Enclosing the natural occupation numbers of NH₂CHCHCHCHCHCHNH₂

C₆H₁₀N₂ is the planar all-trans zigzag NH₂–CH–CH–CH–CH–CH–CH–NH₂, numbered 1 to 8 in that order. Its chain bonds lie in the yz plane at ±30° to +y, with the even atoms towards +z, and all its angles are 120°. Its bonds, and their symmetric copies, are N1–C2 = 1.38, C2–C3 = 1.37, C3–C4 = 1.45, C4–C5 = 1.37, N–H = 1.01 and C–H = 1.09 Å. Ĥ is the Coulomb Hamiltonian of 10 π electrons (50 more are frozen) in 8 orbitals: π₁² π₂² π₃² π₄² π₅² of Hartree–Fock (RHF) in cc-pVDZ, and the 3 virtual π combinations closest to the STO-3G space. Its rounded integrals define a finite-basis problem, not the continuum one. Energies are in mEh, with totals counted from E(RHF) = −341.883 Eh. The Fock levels are π₁ −491 (24% each on N1 and N8), π₂ −485 (30% each on N1 and N8), π₃ −404 (28% each on C4 and C5), π₄ −312 (25% each on C3 and C6), π₅ −208 (15% each on C4 and C5), π₆ 223 (22% each on C2 and C7), π₇ 347 (23% each on C2 and C7) and π₈ 440 (26% each on C4 and C5). Percentages are uncertified weights of orbitals on atoms and, below, of vectors in excitations i → a of the RHF determinant (only the largest are listed).

ψ is the lowest of 600 ¹Ag states (in C₂h), and n₁ ≥ … ≥ n₈ are the eigenvalues of its spin-summed one-electron density matrix. Given sharp floors L under its energy and β under the next level, bound them from the energies E and occupations of trial states φ: the normalized Møller–Plesset wavefunctions through a given order. Bounds are rounded outwards. Widths are taken from the printed bounds; other table entries, intermediate steps and diagnostics use unrounded values.

As an exception, sums of occupations come from their rounded bounds. The margin (±) from Weyl's inequality is rounded up.

The second ¹Ag level (25% π₅² → π₆²), rounded down, is β = 204. A verified Cholesky factorization of Ĥ − β plus a rank-one term proves that only ψ lies below it (this step needs the whole matrix, and is not timed below). A converged Temple bound gives L ≈ −71.746. By Eckart, the angle between φ and ψ has sin²θ ≤ (E − L)/(β − L). Half of any orbital's occupation is a probability, sin²α, and no measurement separates two states by more than their angle, so α moves by at most θ. By min–max this holds for each n_k.

Order 2 lies 4.1094 above L, so θ ≤ arcsin √(4.1094/275.746) ≈ 0.1224. Its n₆ = 0.0581 has α = 0.1712, so ψ's lies between 2 sin²(0.1712 − θ) and 2 sin²(0.1712 + θ), in [0.004, 0.168]. Its n₅ = 1.9399 has α = 1.3965, so ψ's lies between 2 sin²(1.3965 − θ) and 2 sin²(1.3965 + θ), in [1.829, 1.995]. Weyl's inequality with the trace distance gives only n₆ = 0.0581 ± 0.245, which does not even prove it positive. The last column divides by the uncertified true n₆ = 0.0990.
φ | dimension | ms to find φ | E − L | θ ≤ | true θ (uncertified) | n₅ of φ | of ψ | n₆ of φ | of ψ | width/n₆
RHF | 1 | <0.1 | 71.7 | 0.536 | 0.32 | 2 | [1.479, 2] | 0 | [0, 0.521] | 5.3
order 1 | 72 | 0.6 | 15.5 | 0.240 | 0.16 | 1.9711 | [1.751, 2] | 0.0287 | [0, 0.248] | 2.5
order 2 | 461 | 1 | 4.11 | 0.123 | 0.083 | 1.9399 | [1.829, 1.995] | 0.0581 | [0.004, 0.168] | 1.7
order 3 | 600 | 1 | 1.18 | 0.0654 | 0.044 | 1.9204 | [1.861, 1.964] | 0.0769 | [0.034, 0.135] | 1.0
order 4 | 600 | 2 | 0.345 | 0.0354 | 0.024 | 1.9098 | [1.878, 1.937] | 0.0876 | [0.060, 0.119] | 0.60
order 6 | 600 | 2 | 0.0299 | 0.0105 | 0.0073 | 1.9015 | [1.892, 1.911] | 0.0962 | [0.087, 0.106] | 0.19
order 8 | 600 | 3 | 0.00280 | 0.00319 | 0.0024 | 1.8996 | [1.8967, 1.9024] | 0.0984 | [0.0956, 0.1012] | 0.057

With order 8's θ ≤ 0.00319:
occupation | φ's natural orbital | in φ | α | in ψ
n₁ | 66% π₁ | 1.9984 | 1.5421 | [1.99796, 1.99870]
n₂ | 78% π₂ | 1.9980 | 1.5390 | [1.99755, 1.99837]
n₃ | 65% π₃ | 1.9561 | 1.4221 | [1.9542, 1.9580]
n₄ | 78% π₄ | 1.9443 | 1.4032 | [1.9422, 1.9465]
n₅ | 91% π₅ | 1.8996 | 1.3448 | [1.8967, 1.9024]
n₆ | 99% π₆ | 0.0984 | 0.2236 | [0.0956, 0.1012]
n₇ | 100% π₇ | 0.0603 | 0.1745 | [0.0581, 0.0625]
n₈ | 99% π₈ | 0.0450 | 0.1506 | [0.0431, 0.0470]

The weak occupations, from n₆ on, add up to [0.196, 0.211], while 10 less the others gives [0.196, 0.212]. Between 0.02 and 1.98, a common rule for choosing active orbitals, lie n₃ to n₈, and provably no others. Lowering L by 0.1 would widen n₆ to [0.082, 0.116], by 1 to [0.052, 0.157] and by 10 to [0.002, 0.321].

Varying C3–C4, with new orbitals, order 8 gives:
C3–C4 | E − L | β − L | θ ≤ | n₅ of φ | of ψ | n₆ of φ | of ψ
1.30 Å | 0.00675 | 237 | 0.00534 | 1.8691 (π₅) | [1.863, 1.875] | 0.1302 (π₆) | [0.125, 0.136]
1.45 Å | 0.00280 | 276 | 0.00319 | 1.8996 (π₅) | [1.8967, 1.9024] | 0.0984 (π₆) | [0.0956, 0.1012]
1.60 Å | 0.00154 | 314 | 0.00222 | 1.9110 (π₅) | [1.9091, 1.9128] | 0.0863 (π₆) | [0.0845, 0.0882]
1.70 Å | 0.00123 | 335 | 0.00192 | 1.9144 (π₅) | [1.9128, 1.9160] | 0.0827 (π₆) | [0.0811, 0.0843]

So n₆ falls at each step from 1.30 Å to 1.70 Å.